Quantum Max Cut on a 4-regular graph with 11 vertices and 22 edges

On 11 qubits, hᵢⱼ = (1 − SWAPᵢⱼ)/2 projects on a singlet. Bound the top eigenvalue λ of Σ hᵢⱼ over the 22 edges 1–2, 1–4, 1–5, 1–6, 2–3, 2–7, 2–9, 3–4, 3–5, 3–10, 4–5, 4–8, 5–6, 6–7, 6–10, 7–8, 7–11, 8–9, 8–11, 9–10, 9–11, 10–11.

Bounds are rounded outwards (lower ones down, upper ones up). Percentages come from the printed bounds, and the share of λ that the matching achieves is rounded down.

Any state's score bounds λ from below. A maximum cut, {1,2,5,8,10,11} | {3,4,6,7,9}, misses 1–2, 1–5, 3–4, 6–7, 8–11, 10–11, and scores 16/2 as a product state. Singlets on the matching 1–6, 2–9, 3–10, 4–8, 7–11 leave 1/4 on the other edges, and score 5 + 17/4 = 9.25.

From above, a star of d edges has Σh ≤ (d+1)/2, so the positive parts of 2⟨h⟩ − 1 form a fractional matching. Its dual, yᵢ + yⱼ ≥ 1 with y = 1/2 on every vertex, gives λ ≤ (22 + 5.5)/2 = 13.75.

Squares of Hermitian operators are nonnegative, and expand by h² = h and {hᵢⱼ, hᵢₖ} = (hᵢⱼ + hᵢₖ − hⱼₖ)/2. Images are under (1 9)(3 7)(4 8)(5 11)(6 10).
  (9 − 4(h₁,₂ + h₁,₅) − 5h₁,₄ − 3h₁,₆)² = 81 − 32(h₁,₂ + h₁,₅) − 37.5h₁,₄ − 25.5h₁,₆ − 10(h₂,₄ + h₄,₅) − 8h₂,₅ − 6(h₂,₆ + h₅,₆) − 7.5h₄,₆, weight 2, 2 images
  (5 − 2(h₁,₂ + h₂,₃ + h₂,₇ + h₂,₉))² = 25 − 10(h₁,₂ + h₂,₃ + h₂,₇ + h₂,₉) − 2(h₁,₃ + h₁,₇ + h₁,₉ + h₃,₇ + h₃,₉ + h₇,₉), weight 11
  (7 − 2(h₂,₃ + h₃,₄) − 4h₃,₅ − 3h₃,₁₀)² = 49 − 15(h₂,₃ + h₃,₄) − 26h₃,₅ − 21h₃,₁₀ − 2h₂,₄ − 4(h₂,₅ + h₄,₅) − 3(h₂,₁₀ + h₄,₁₀) − 6h₅,₁₀, weight 4, 2 images
  (7 − 4h₁,₄ − 2h₃,₄ − 3(h₄,₅ + h₄,₈))² = 49 − 24h₁,₄ − 14h₃,₄ − 19.5(h₄,₅ + h₄,₈) − 4h₁,₃ − 6(h₁,₅ + h₁,₈) − 3(h₃,₅ + h₃,₈) − 4.5h₅,₈, weight 4, 2 images
  (4 − h₁,₆ − 2(h₅,₆ + h₆,₇ + h₆,₁₀))² = 16 − 4h₁,₆ − 7(h₅,₆ + h₆,₇ + h₆,₁₀) − (h₁,₅ + h₁,₇ + h₁,₁₀) − 2(h₅,₇ + h₅,₁₀ + h₇,₁₀), weight 12, 2 images
  (3 − 2(h₁,₅ + h₁,₆ + h₅,₆))² = 9 − 6(h₁,₅ + h₁,₆ + h₅,₆), weight 12, 2 images
  (3 − 2(h₃,₄ + h₃,₅ + h₄,₅))² = 9 − 6(h₃,₄ + h₃,₅ + h₄,₅), weight 9, 2 images
The weighted sum is ≥ 0, with constant 2×2×81 + 11×25 + 2×4×49 + 2×4×49 + 2×12×16 + 2×12×9 + 2×9×9 = 2145. Dropping non-edges, each coefficient of −h should reach 170:
  1–2, 2–9: 2×32 + 11×10 = 174
  1–4, 8–9: 2×37.5 + 4×24 = 171
  1–5, 9–11: 2×32 + 4×6 + 12×1 + 12×6 = 172
  1–6, 9–10: 2×25.5 + 12×4 + 12×6 = 171
  2–3, 2–7: 11×10 + 4×15 = 170
  3–4, 7–8: 4×15 + 4×14 + 9×6 = 170
  3–5, 7–11: 4×26 + 4×3 + 9×6 = 170
  3–10, 6–7: 4×21 + 12×7 = 168, short by 2 each
  4–5, 8–11: 2×10 + 4×4 + 4×19.5 + 9×6 = 168, short by 2 each
  4–8: 2×4×19.5 = 156, short by 14
  5–6, 10–11: 2×6 + 12×7 + 12×6 = 168, short by 2 each
  6–10: 2×12×7 = 168, short by 2
Since h ≤ 1, λ ≤ (2145 + 28)/170 < 12.7824.

Diagonalization certifies 11.1172 ≤ λ ≤ 11.1173. Measured from the lower end, the stars are 24% off and these squares 15%. At level k of a hierarchy, a semidefinite program finds the best sum of squares of degree-k polynomials in Paulis or swaps:
  Pauli level 1 (30 moments): λ ≤ 15.7407, 42% off
  swap level 1 (540 moments, 0.1 s): λ ≤ 11.7558, 5.7% off
  Pauli level 2 (540 moments, 0.3 s): λ ≤ 11.5284, 3.7% off

Uncertified ⟨h⟩ at swap level 1 (in brackets, the top eigenstate), for one edge of each symmetry class: 0.61 (0.62) on 1–2, 0.63 (0.41) on 1–4, 0.38 (0.34) on 1–5, 0.49 (0.44) on 1–6, 0.55 (0.55) on 2–3, 0.39 (0.22) on 3–4, 0.65 (0.64) on 3–5, 0.60 (0.55) on 3–10, 0.41 (0.51) on 4–5, 0.63 (0.80) on 4–8, 0.57 (0.56) on 5–6, 0.57 (0.63) on 6–10. The relaxation puts 17.850 on the 55 pairs within {1…11}, where a total spin ≥ 1/2 allows (11 − 1)(11 + 3)/8 = 17.5. That constraint alone gives 11.5830, closing 27% of the gap.

Total spin 11/2 scores 0. For each lower total spin S, the top eigenvalue, and its bound from swap level 1 with ⟨hS²⟩ = S(S+1)⟨h⟩ imposed:
  S = 9/2, irrep [10,1], dimension 11 − 1 = 10: x/2 ≈ 3.366, where x² − 10x + 22 = 0; bound 3.500
  S = 7/2, irrep [9,2], dimension 55 − 11 = 44: 6.177; bound 6.593
  S = 5/2, irrep [8,3], dimension 165 − 55 = 110: 8.567; bound 8.967
  S = 3/2, irrep [7,4], dimension 330 − 165 = 165: 10.164; bound 10.620
  S = 1/2, irrep [6,5], dimension 462 − 330 = 132: 11.117; bound 11.583
Only S = 1/2 has a bound reaching λ.

By the printed squares alone, the matching achieves 9.25/12.7824 ≥ 72.3% of λ.